A moment hierarchy for spins 1/2 on a trivalent cage of 4 quadrilaterals, 4 pentagons and 8 hexagons

All 28 sites have spin s = 1/2. H = Σ J Sᵢ·Sⱼ over 42 bonds:
J = 1 on the path 1–2–…–28, 1–16, 1–18, 2–10, 3–19, 4–8, 5–21, 6–27, 7–26, 9–24, 11–15, 12–23, 13–20, 14–17, 22–28, 25–28
It has 2.7×10⁸ states and 8 site symmetries. Enclose its ground-state energy E₀.

Bounds are rounded outwards (lower ones down, upper ones up). Gaps and percentages come from the printed bounds.

Luttinger–Tisza. As a matrix, J + diag(μ) ⪰ 0 for μ = 2.66 on {1,6,7,14,15,18,25,28}, 2.59 on {2,3,4,5,8,11,12,13,19,22,23,24}, 3.01 on {9,10,20,21} and 2.96 on {16,17,26,27}. Then H + ½Σ μSᵢ² is a sum of squares, and E₀ ≥ −½Σ μ s(s+1) = −½(8×2.66×0.75 + 12×2.59×0.75 + 4×3.01×0.75 + 4×2.96×0.75) ≥ −28.590. With s² instead, unentangled states have ⟨H⟩ ≥ −9.530.

Or split H into solvable pieces and their symmetry images, and add up the minima. S(A) sums the spins on the sites A:
  0.5 S₁·S(2,16,18) ≥ −0.5×(1/2)×(3/2 + 1) = −0.625 [8 images]
  0.5 S₂·S(1,3,10) ≥ −0.5×(1/2)×(3/2 + 1) = −0.625 [8 images]
  0.5 S₃·S(2,4,19) ≥ −0.5×(1/2)×(3/2 + 1) = −0.625; likewise S₄·S(3,5,8), S₁₂·S(11,13,23) and S₂₃·S(12,22,24)
  0.5 S₉·S(8,10,24) ≥ −0.5×(1/2)×(3/2 + 1) = −0.625; likewise S₁₀·S(2,9,11), S₂₀·S(13,19,21) and S₂₁·S(5,20,22)
  0.5 S₁₆·S(1,15,17) ≥ −0.5×(1/2)×(3/2 + 1) = −0.625; likewise S₁₇·S(14,16,18), S₂₆·S(7,25,27) and S₂₇·S(6,26,28)
Pairs in several pieces get their full J: 2×0.5 = 1 on 1–2, 1–16, 1–18, 2–3, 2–10, 3–4, 9–10, 16–17 (and pairs equivalent by symmetry). So E₀ ≥ −8×0.625 − 8×0.625 − 4×0.625 − 4×0.625 − 4×0.625 = −17.5. Luttinger–Tisza's optimum would make 0.5 S₉·S(8,10,24) ≈ −1.12, below its minimum.

Singlets on 1–2, 3–19, 4–8, 5–6, 7–26, 9–10, 11–12, 13–14, 15–16, 17–18, 20–21, 22–23, 24–25, 27–28 give E₀ ≤ −14×0.75 = −10.5.

Matrix-product states of spin 0 keeping 10, 30, 100 and 300 multiplets (10 s) certify E₀ ≤ −14.611, −14.773, −14.794 and −14.794. From below, minimize ⟨H⟩ over moments that obey ⟨O†O⟩ ≥ 0 for O in a growing span of operators, and two commutator conditions that any ground state meets. Quadratics are Sᵢ·Sⱼ, Sᵢ×Sⱼ and the symmetric traceless tensors SᵢᵃSⱼᵇ. Gaps are relative to the best trial energy, −14.794:
  the identity and the 28 spins, which is Luttinger–Tisza with the best μ (63 moments, <0.1 s): E₀ ≥ −28.517, gap 93%
  + quadratics on the 42 bonds (411 moments, 0.2 s): E₀ ≥ −16.233, gap 9.7%
  + ⟨[H, Sᵢ·Sⱼ×Sₖ]⟩ = 0 on connected sites, where it needs no new moments (411 moments, 0.2 s): no equation qualifies yet, so no gain
  + ⟨[O†, [H, O]]⟩ ≥ 0 on bonds (423 moments, 0.3 s): E₀ ≥ −15.857, gap 7.2%
So −0.5664 ≤ E₀/28 ≤ −0.5283. Entanglement gains at least −9.53 + 14.794 = 5.264, and the enclosure's width, 1.063, is 20% of that.

The quadratics gain 12.284 in reaching −16.233. That bound barely changes without Sᵢ·Sⱼ, falls to −18.132 (15% of the gain lost) without Sᵢ×Sⱼ and barely changes without the tensors.

Uncertified mean ⟨Sᵢ·Sⱼ⟩ in the last relaxation (trial state in brackets), for 64 of the 378 pairs:
  distance 1: −0.330 (−0.338) on 8 pairs like 1–2, −0.393 (−0.388) on 8 pairs like 1–16, −0.407 (−0.337) on 4 pairs like 1–18, −0.369 (−0.258) on 8 pairs like 2–3, −0.392 (−0.402) on 8 pairs like 2–10, −0.383 (−0.496) on 2 pairs like 3–4, −0.377 (−0.311) on 2 pairs like 9–10
  distance 2: 0.069 (0.053) on 8 pairs like 1–3
  distance 3: −0.066 (−0.054) on 8 pairs like 1–4
  distance 4: −0.021 (−0.062) on 8 pairs like 1–5
The pieces' gap of 18% arises as the trial state's unrounded correlations give 0.5 S₁·S(2,16,18) ≈ −0.53 against −0.625, 0.5 S₂·S(1,3,10) ≈ −0.50 against −0.625, 0.5 S₃·S(2,4,19) ≈ −0.51 against −0.625, 0.5 S₉·S(8,10,24) ≈ −0.56 against −0.625 and 0.5 S₁₆·S(1,15,17) ≈ −0.58 against −0.625.

With ⟨H⟩ at most the trial energy, quadratics and commutators certify that in any ground state ⟨Sᵢ·Sⱼ⟩, averaged over the 8 pairs like 2–3, is in [−0.498, −0.039], out of [−0.75, 0.25]. Likewise S(S+1) ≤ 29, so the total spin is at most 4.